Ising wheel of six spins with a uniform cavity mode

With Pauli matrices X, Y, Z, and no cut-off on the quanta, whose energy is the unit,
H = h + a†a + gV(a + a†), g = 0.4,
h = X₁ + X₂ + X₃ + X₄ + X₅ + X₆ + 0.5(Z₁Z₂ + Z₁Z₃ + Z₁Z₄ + Z₁Z₅ + Z₁Z₆ + Z₂Z₃ + Z₂Z₆ + Z₃Z₄ + Z₄Z₅ + Z₅Z₆),
V = Z₁ + Z₂ + Z₃ + Z₄ + Z₅ + Z₆.
Enclose the lowest energy E.

Bounds are rounded outwards (lower ones down, upper ones up). Gaps come from the printed numbers.

h has the lowest level −6.471. With |A|² = A†A, dropping |a + gV|² leaves h − 0.16V² ≥ −7.157, where
V² = 6 + 2(Z₁Z₂ + Z₁Z₃ + Z₁Z₄ + Z₁Z₅ + Z₁Z₆ + Z₂Z₃ + Z₂Z₄ + Z₂Z₅ + Z₂Z₆ + Z₃Z₄ + Z₃Z₅ + Z₃Z₆ + Z₄Z₅ + Z₄Z₆ + Z₅Z₆).
The bound ignores the commutators
C = [h, V] = −2i(Y₁ + Y₂ + Y₃ + Y₄ + Y₅ + Y₆),
D = [V, C] = −4(X₁ + X₂ + X₃ + X₄ + X₅ + X₆),
C†C = 24 + 8(Y₁Y₂ + Y₁Y₃ + Y₁Y₄ + Y₁Y₅ + Y₁Y₆ + Y₂Y₃ + Y₂Y₄ + Y₂Y₅ + Y₂Y₆ + Y₃Y₄ + Y₃Y₅ + Y₃Y₆ + Y₄Y₅ + Y₄Y₆ + Y₅Y₆).

Eigenstates have ⟨[H, Va]⟩ = ⟨(C − V)a − gV²⟩ = 0. Adding cg times this and its adjoint turns the square into |a + g(1 − c)V − gcC|², and leaves h − g²[(1 + c²)V² − c(1 − c)D + c²C†C]. Its lowest level, a lower bound on E for any c, is at least −6.872 at c = 0.1, −6.796 at 0.15, −6.767 at 0.2, −6.788 at 0.25 and −6.869 at 0.3 (near the best of eleven values tried, 20 ms in all). For c = 0.2 the operator is
h − 0.1664V² + 0.0256D − 0.0064C†C = −1.152 + 0.8976(X₁ + X₂ + X₃ + X₄ + X₅ + X₆) − 0.0512(Y₁Y₂ + Y₁Y₃ + Y₁Y₄ + Y₁Y₅ + Y₁Y₆ + Y₂Y₃ + Y₂Y₄ + Y₂Y₅ + Y₂Y₆ + Y₃Y₄ + Y₃Y₅ + Y₃Y₆ + Y₄Y₅ + Y₄Y₆ + Y₅Y₆) + 0.1672(Z₁Z₂ + Z₁Z₃ + Z₁Z₄ + Z₁Z₅ + Z₁Z₆ + Z₂Z₃ + Z₂Z₆ + Z₃Z₄ + Z₄Z₅ + Z₅Z₆) − 0.3328(Z₂Z₄ + Z₂Z₅ + Z₃Z₅ + Z₃Z₆ + Z₄Z₆).

The adiabatic bound works with the coordinate q = (a + a†)/2 instead. The zero-point energy of an oscillator of frequency κ gives a†a ≥ (1 − κ²)q² − (1 − κ)/2, and what is left can be minimized at each q. The lowest level of h + 0.8qV is concave in q, so it lies above its chords, and its slope is at most 4.8 in size. At q = 0, ±0.4, …, ±2.8 it is at least −6.472, −6.58, −6.907, −7.45, −8.198, −9.134, −10.234, −11.482. With κ = 0.55 the worst piece is −6.472 − 0.27q + 0.6975q² − 0.225, at q ≈ 0.194, so E ≥ −6.724. A finer and wider grid gives −6.698 at κ = 0.55, and a coherent state at q = 0 gives E ≤ −6.471.

Ritz gives −6.600 with 1 quantum, −6.629 with 2, −6.64042 with 4 and −6.6413901 with 8. From below, E ≥ x if every 64×64 pivot Fₙ = h + n − x − (n + 1)g²VFₙ₊₁⁻¹V is positive, where a completed square shows Fₙ ≥ n/2 for large n. With that and Ritz at 32 quanta, E is in [−6.6413938, −6.6413937] (0.1 s). Relative to the shift from h's level (≈ 0.170) the gaps are 303% (square), 74% (commutator) and 33% (adiabatic).

uncertified means | h | V² | D | C†C
lowest level at c = 0 | −6.25 | 5.64 | 23.28 | 24.99
at c = 0.2 | −6.35 | 4.96 | 23.08 | 28.23
Ritz state, with ⟨a†a⟩ ≈ 0.11 | −6.27 | 4.32 | 22.33 | 37.05

As g varies, with the lower bounds on the left:
g | square | commutator (c) | adiabatic (κ) | E | coherent state
0.1 | −6.506 | −6.486 (0.2) | −6.487 (0.97) | [−6.480, −6.479] | −6.471
0.2 | −6.614 | −6.532 (0.2) | −6.522 (0.9) | [−6.506, −6.505] | −6.471
0.3 | −6.814 | −6.617 (0.2) | −6.597 (0.75) | [−6.554, −6.553] | −6.471
0.4 | −7.157 | −6.767 (0.2) | −6.698 (0.55) | [−6.642, −6.641] | −6.471
0.6 | −9.706 | −9.416 (0.1) | −9.623 (0) | [−9.186, −9.185] | −9.119
0.8 | −18.683 | −18.623 (0.03) | −19.042 (0) | [−18.550, −18.549] | −18.540